Anisotropic two-photon Rabi model: bounds on ⟨a†a⟩

A doublet (σz = ±1, σ₊ = σ₋† = |↑⟩⟨↓|) couples to an untruncated oscillator a. In units of a's quantum,
H = a†a + σz + 0.2(a²σ₊ + a†²σ₋) + 0.3(a†²σ₊ + a²σ₋).
Enclose ⟨a†a⟩ in the lowest of the states that H connects to |0,↑⟩ (no quanta).

Bounds are rounded outwards (lower ones down, upper ones up), and pivots are rounded down. Widths come from the printed numbers.

a²σ₋ annihilates |0,↑⟩, and a†²σ₋ and a†²σ₊ alternately generate |0,↑⟩, |2,↓⟩, |4,↑⟩, |6,↓⟩, |8,↑⟩, …. In this chain d(n) = ⟨n|H|n⟩ and β(n) = ⟨n−1|H|n⟩², counting sites from 0.
|4j,↑⟩: d(2j) = 4j + 1, β(2j) = 0.09(4j)(4j−1).
|4j+2,↓⟩: d(2j+1) = (4j+2) − 1 = 4j + 1, β(2j+1) = 0.04(4j+2)(4j+1).
Thus d = 1, 1, 5, 5, 9, 9, 13, 13, … and β = 0, 0.08, 1.08, 1.2, 5.04, 3.6, 11.88, 7.28, ….

The lowest state is a trial state for H + εa†a, whose lowest level therefore obeys E(ε) ≤ E(0) + ε⟨a†a⟩. So E(0) is needed from above, and E(±ε) from below. The state ψ = (64, −100, 25, −7, 2) has Σψ² = 14774 and Σdψ² = 4096 + 10000 + 3125 + 245 + 36 = 17502, and the links subtract 2(6400√0.08 + 2500√1.08 + 175√1.2 + 14√5.04) ≥ 9262.8, so ⟨H⟩ ≤ (17502 − 9262.8)/14774 ≤ 0.5577. Its own value of a†a, (20000 + 2500 + 294 + 32)/14774 ≈ 1.55, is no bound.

For ε = 0.05, d(2j) = 4.2j + 1 and d(2j+1) = 4.2j + 1.1. For any weight q > 0, a link can lower the energy by at most qψ(n)² + (β/q)ψ(n−1)², by a completed square. So H ≥ diag R, with R(n) = d(n) − q(n) − β(n+1)/q(n+1) and q(0) = 0. The weights q(2j) = 0.8(4j) and q(2j+1) = 0.5(4j+2) give
R(2j) = 4.2j + 1 − 0.8(4j) − 0.08(4j+1) = 0.68j + 0.92,
R(2j+1) = 4.2j + 1.1 − 0.5(4j+2) − 0.1125(4j+3) = 1.75j − 0.2375.
Beyond site 4, R(n) ≥ R(6) = 2.96 ≥ x = 0.6305, so there the pivots of H − x, eliminated inwards by p(n) = d(n) − x − β(n+1)/p(n+1), are at least q(n). From q(5) = 5, rounding down:
p(4): 8.7695 − 3.6/5 → 8.0495
p(3): 4.6695 − 5.04/8.0495 → 4.0433
p(2): 4.5695 − 1.2/4.0433 → 4.2727
p(1): 0.4695 − 1.08/4.2727 → 0.2167
p(0): 0.3695 − 0.08/0.2167 → 0.0003
All are positive, so E(0.05) ≥ 0.6305.

For ε = −0.05, d(2j) = 3.8j + 1 and d(2j+1) = 3.8j + 0.9. The same q gives R(2j) = 0.28j + 0.92 and R(2j+1) = 1.35j − 0.4375. Beyond site 4, R(n) ≥ R(6) = 1.76 ≥ x = 0.4761, and from q(5) = 5:
p(4): 8.1239 − 3.6/5 → 7.4039
p(3): 4.2239 − 5.04/7.4039 → 3.5431
p(2): 4.3239 − 1.2/3.5431 → 3.9852
p(1): 0.4239 − 1.08/3.9852 → 0.1528
p(0): 0.5239 − 0.08/0.1528 → 0.0003
So E(−0.05) ≥ 0.4761.

Hence ⟨a†a⟩ ≥ (0.6305 − 0.5577)/0.05 = 1.456 and ⟨a†a⟩ ≤ (0.5577 − 0.4761)/0.05 = 1.632. With more digits in the energies, and ⟨a†a⟩ ≈ 1.55 as the scale:
last site kept | ε | lower | upper | width/⟨a†a⟩
2 | ±0.1 | 1.20 | 1.84 | 0.41
2 | ±0.01 | −0.11 | 3.19 | 2.1
2 | ±0.001 | −14.8 | 17.9 | 21
4 | ±0.1 | 1.36 | 1.70 | 0.22
4 | ±0.01 | 1.513 | 1.585 | 0.046
4 | ±0.001 | 1.35 | 1.75 | 0.26
9 | ±0.1 | 1.36 | 1.69 | 0.21
9 | ±0.01 | 1.532 | 1.565 | 0.021
9 | ±0.001 | 1.5471 | 1.5505 | 0.0022

The curvature −E″(0) ≈ 3.2 adds about 3.2|ε| to the width at small ε, while errors in the energies are divided by |ε|. From the row with last site 9 and ε = ±0.001, 1.5471 ≤ ⟨a†a⟩ ≤ 1.5505.